Effective mass along ∇x from the ground state's density, in a body-centred cubic lattice with space group Ia3̄d

In the infinite continuum, H = −∇² + (∇²√ρ)/√ρ has ground state √ρ, where

ρ = 1 + 0.2 C₁ + 0.4 C₂
C₁ = cos(2x + 2y) + cos(2x − 2y) + cyclic
C₂ = cos 3x sin 3y sin 2z + cyclic

For small k along ∇x the lowest band is φ|k|². Bound φ = m/m*, which is also a mean-field condensate's superfluid fraction at this density. “+ cyclic” adds the two images, under x → y → z → x, of all the terms before it in its sum.

Bounds and percentage ranges are rounded outwards (lower limits down, upper ones up). Percentages come from the printed numbers.

For periodic u, the state √ρ exp(iκ(x + u)) has energy κ²J, where J = ⟨ρ|∇(x + u)|²⟩ is a mean over the cell. The best u is exact to order κ², so φ = min J. Subdividing the cell proves 0.19 ≤ ρ ≤ 2.24, so φ ≥ 0.19. By Cauchy–Schwarz, any conserved current also gives a lower bound. A uniform one gives φ ≥ 1/⟨1/ρ⟩ ≥ 0.81, and straight streamlines (Leggett) the mean of each line's harmonic mean, φ ≥ 0.83. At fixed x, ρ averages to 1, so no u(x) improves on φ ≤ 1.

Any u has a residual r = ∇·ρ∇(x + u), and correcting it would lower J by exactly ⟨r (−∇·ρ∇)⁻¹ r⟩. Replacing ρ there by its extremes puts the minimum between J − R/0.19 and J − R/2.24, where R = ⟨r (−∇²)⁻¹ r⟩. These 29 waves are needed, with −∇²f = tf:

wave | t | mean square
f₁ = sin 2x cos 2y + sin 2x cos 2z | 8 | 1/2
f₂ = sin 3x sin 3y sin 2z − cos 3x sin 2y cos 3z | 22 | 1/4
f₃ = cos 2x cos 3y sin 3z | 22 | 1/8
f₄ = cos x sin 2y cos z − sin x sin y sin 2z | 6 | 1/4
f₅ = cos 3y sin z + cos y sin 3z | 10 | 1/2
f₆ = sin 4x | 16 | 1/2
f₇ = sin 4x cos 2y cos 2z | 24 | 1/8
f₈ = sin 2x cos 4y cos 2z + sin 2x cos 2y cos 4z | 24 | 1/4
f₉ = cos 4x cos 3y sin z + cos 4x cos y sin 3z | 26 | 1/4
f₁₀ = cos 3x sin 4y cos z − sin 3x sin y sin 4z | 26 | 1/4
f₁₁ = cos x sin 4y cos 3z − sin x sin 3y sin 4z | 26 | 1/4
f₁₂ = cos 5x sin 2y cos z − sin 5x sin y sin 2z | 30 | 1/4
f₁₃ = sin x sin 5y sin 2z − cos x sin 2y cos 5z | 30 | 1/4
f₁₄ = sin 4x cos 4y + sin 4x cos 4z | 32 | 1/2
f₁₅ = cos 5y sin 3z + cos 3y sin 5z | 34 | 1/2
f₁₆ = cos 6x cos y sin z | 38 | 1/8
f₁₇ = cos x sin 6y cos z − sin x sin y sin 6z | 38 | 1/4
f₁₈ = cos 5x sin 4y cos 3z − sin 5x sin 3y sin 4z | 50 | 1/4
f₁₉ = cos 4x cos 5y sin 3z + cos 4x cos 3y sin 5z | 50 | 1/4
f₂₀ = sin 3x sin 5y sin 4z − cos 3x sin 4y cos 5z | 50 | 1/4
f₂₁ = sin 6x cos 4y − sin 6x cos 4z | 52 | 1/2
f₂₂ = sin 5x sin 5y sin 2z − cos 5x sin 2y cos 5z | 54 | 1/4
f₂₃ = cos 6x cos 5y sin z + cos 6x cos y sin 5z | 62 | 1/4
f₂₄ = cos 5x sin 6y cos z − sin 5x sin y sin 6z | 62 | 1/4
f₂₅ = cos x sin 6y cos 5z − sin x sin 5y sin 6z | 62 | 1/4
f₂₆ = sin 6x cos 6y + sin 6x cos 6z | 72 | 1/2
f₂₇ = cos 6x cos 5y sin 5z | 86 | 1/8
f₂₈ = cos 5x sin 6y cos 5z − sin 5x sin 5y sin 6z | 86 | 1/4
f₂₉ = sin 6x cos 6y cos 4z + sin 6x cos 4y cos 6z | 88 | 1/4

∇x·∇C₁ = −4 f₁ and ∇x·∇C₂ = −3 f₂ + 2 f₃. So u = 0 has r = −0.8 f₁ − 1.2 f₂ + 0.8 f₃ and R = 0.8²×(1/2)/8 + 1.2²×(1/4)/22 + 0.8²×(1/8)/22 ≈ 0.06000, giving 0.684 ≤ φ ≤ 0.974, which gains nothing from below. Next vary u in f₁ and f₂.

−∇·(C₁∇f₁) = 4 f₁ + 8 f₆ + 24 f₇ + 12 f₈ + 8 f₁₄
−∇·(C₂∇f₁) = −f₄ − (1/2) f₅ − (3/2) f₉ + (3/2) f₁₁ − 2 f₁₂ − 2 f₁₃ + (5/2) f₁₅ − (9/2) f₁₈ − (9/2) f₁₉ + 5 f₂₂
−∇·(C₁∇f₂) = −5 f₄ − 10 f₁₀ − 10 f₁₁ − 11 f₁₂ + 11 f₁₃ − 16 f₁₈ + 16 f₂₀ + 17 f₂₂
−∇·(C₂∇f₂) = (19/4) f₁₆ + (19/8) f₁₇ + (13/4) f₂₁ − (31/4) f₂₃ − (31/8) f₂₄ − (31/8) f₂₅ − (9/2) f₂₆ + (43/4) f₂₇ + (43/8) f₂₈ + (11/2) f₂₉

With coefficients c₁ and c₂, J = 1 + 0.8 c₁ + 0.6 c₂ + 4.4 c₁² + 5.5 c₂². Near its minimum, u = −0.091 f₁ − 0.055 f₂ has J ≈ 0.9473 and
r = 0.0008 f₁ + 0.01 f₂ + 0.8 f₃ − 0.0914 f₄ − 0.0182 f₅ + 0.1456 f₆ + 0.4368 f₇ + 0.2184 f₈ − 0.0546 f₉ − 0.11 f₁₀ − 0.0554 f₁₁ − 0.1938 f₁₂ + 0.0482 f₁₃ + 0.1456 f₁₄ + 0.091 f₁₅ + 0.1045 f₁₆ + 0.05225 f₁₇ − 0.3398 f₁₈ − 0.1638 f₁₉ + 0.176 f₂₀ + 0.0715 f₂₁ + 0.369 f₂₂ − 0.1705 f₂₃ − 0.08525 f₂₄ − 0.08525 f₂₅ − 0.099 f₂₆ + 0.2365 f₂₇ + 0.11825 f₂₈ + 0.121 f₂₉.
Then R ≈ 0.00912 (its largest parts being 40% from f₃, 11% from f₇ and 7.3% from f₆), so 0.899 ≤ φ ≤ 0.944. The best u has the symmetry of ∇x·∇ρ, and all such waves up to a cutoff give:

symmetrized waves in u | J ≤ | φ ≥ | φ ≤ | width/(1 − φ) | time
13 with t ≤ 22 | 0.943 | 0.916 | 0.941 | 40% | 1 ms
31 with t ≤ 38 | 0.941 | 0.925 | 0.940 | 24% | 1 ms
70 with t ≤ 66 | 0.9382 | 0.9340 | 0.9379 | 6.2% | 6 ms
158 with t ≤ 114 | 0.93741 | 0.93646 | 0.93733 | 1.4% | 4 ms
353 with t ≤ 194 | 0.93722 | 0.93709 | 0.93721 | 0.19% | 24 ms

So 1.06699 ≤ m*/m ≤ 1.06714. Second order in ρ − 1 gives 1 − 0.06000, which is provably too high, by 4.4% to 4.7% of 1 − φ.

Changing the modulation gives:

ρ | second order | certified φ
1 + 0.1 C₁ + 0.2 C₂ | 0.9850 | [0.9850, 0.9851]
1 − 0.1 C₁ − 0.2 C₂ | 0.9850 | [0.9839, 0.9840]
1 + 0.4 C₂ | 0.9800 | [0.9793, 0.9794]
1 + 0.2 C₁ | 0.9600 | [0.9614, 0.9615]